The best order of 7 unequal ions on a ring

7 classical particles move on a circle of radius 1: 5 of kind A (charge q = 2) and 2 of kind B (charge q = 9). A pair at chord distance r adds qq′/r. Find the order in the ground state, and enclose its energy E₀.

Bounds, including the cost of other orders, are rounded outwards (lower ones down, upper ones up), and the closest rival's energy down and its slack up. Percentages come from the printed bounds.

Clusters first. Each pair is best off diametrically opposite, which gives AA 10 × 2, AB 10 × 9, BB 1 × 40.5. So E₀ ≥ 150.5. The sum of a triple's three such pair energies has the minimum (certified as below) AAA 6.928 (×10), AAB 22.265 (×20), ABB 64.564 (×5). Each pair lies in 5 triples, and dividing the total by 5 gives E₀ ≥ 167.48. The 35 clusters of 4, divided by 10, give 181.05. The 21 clusters of 5, divided by 10, give 192.83.

In a fixed cyclic order a pair's angle θ stays between 0 and 2π, and with r = 2 sin(θ/2) its energy has a second derivative of at least (1/8)qq′. Under shifts δ with Σqδ = 0, the pairs' Taylor terms ½ × (1/8)qq′(δ − δ′)² add up to (7/4)Σqδ², as Σq = 28. So trial angles with net torques G (per radian) bound their whole order by E ≥ E_trial − Σ (1/7)G²/q. Take AAABAAB at 0, 35, 71, 133, 197, 234, 297 degrees. For each later particle, a row gives the distance, the pair energy and the torque on that particle, each calculated from the angles.
A₁ | 0.601, 6.651, 10.547 | 1.161, 3.444, 2.414 | 1.834, 9.814, 2.134 | 1.978, 2.022, −0.151 | 1.782, 2.245, −0.572 | 1.045, 17.225, −14.054
A₂ | 0.618, 6.472, 9.96 | 1.509, 11.925, 5.183 | 1.975, 2.025, 0.16 | 1.973, 2.028, −0.17 | 1.509, 11.925, −5.183
A₃ | 1.03, 17.474, 14.541 | 1.782, 2.245, 0.572 | 1.978, 2.022, 0.151 | 1.841, 9.777, −2.075
B₄ | 1.06, 16.984, 13.59 | 1.543, 11.664, 4.807 | 1.981, 40.898, 2.874
A₅ | 0.635, 6.303, 9.419 | 1.532, 11.749, 4.929
A₆ | 1.045, 17.225, 14.054
particle | G | slack
A₁ | −0.318 | 0.0072
A₂ | 0.597 | 0.025
A₃ | −0.815 | 0.047
B₄ | 0.587 | 0.0055
A₅ | −0.177 | 0.0022
A₆ | −0.419 | 0.013
B₇ | 0.545 | 0.0047
The rows' pair energies sum to 41.401 + 34.375 + 31.518 + 69.546 + 18.052 + 17.225. The minimum for AAABAAB is therefore in [212.01, 212.12].

trial for AAABAAB | lower | upper | gap/E₀
equal spacing | 157 | 219 | 29%
equilibrium rounded to 5° | 210.1 | 212.4 | 1.1%
equilibrium rounded to 1° | 212.01 | 212.12 | 0.052%
equilibrium rounded to 0.1° | 212.10776 | 212.10816 | 0.00019%
Measured from the final upper bound, the cluster bounds leave 29%, 21%, 15% and 9.1%.

The closest rival, AAAABAB, taken at 0, 35, 69, 103, 166, 232, 298, has the torques 0.395, −0.078, −0.644, 0.87, −0.412, −0.014, −0.116, so it can't go below its energy less its slack, 212.522 − 0.099 = 212.423. Certifying all 3 orders (up to rotation and reflection) at their equilibria, in interval arithmetic, took under 0.01 s.
rank | order | spacings, each to the nearest degree | E, at least
1 | AAABAAB | 35, 35, 63, 64, 37, 64, 63 | 212.10810
2 | AAAABAB | 35, 34, 35, 62, 66, 66, 62 | 212.515
3 | AAAAABB | 34, 33, 33, 34, 62, 100, 62 | 213.68
The first equilibrium's energy is at most 212.10811. So 212.10810 ≤ E₀ ≤ 212.10811, and the ground state is AAABAAB. Any inequivalent order costs at least 0.40 more, about 0.19% of E₀.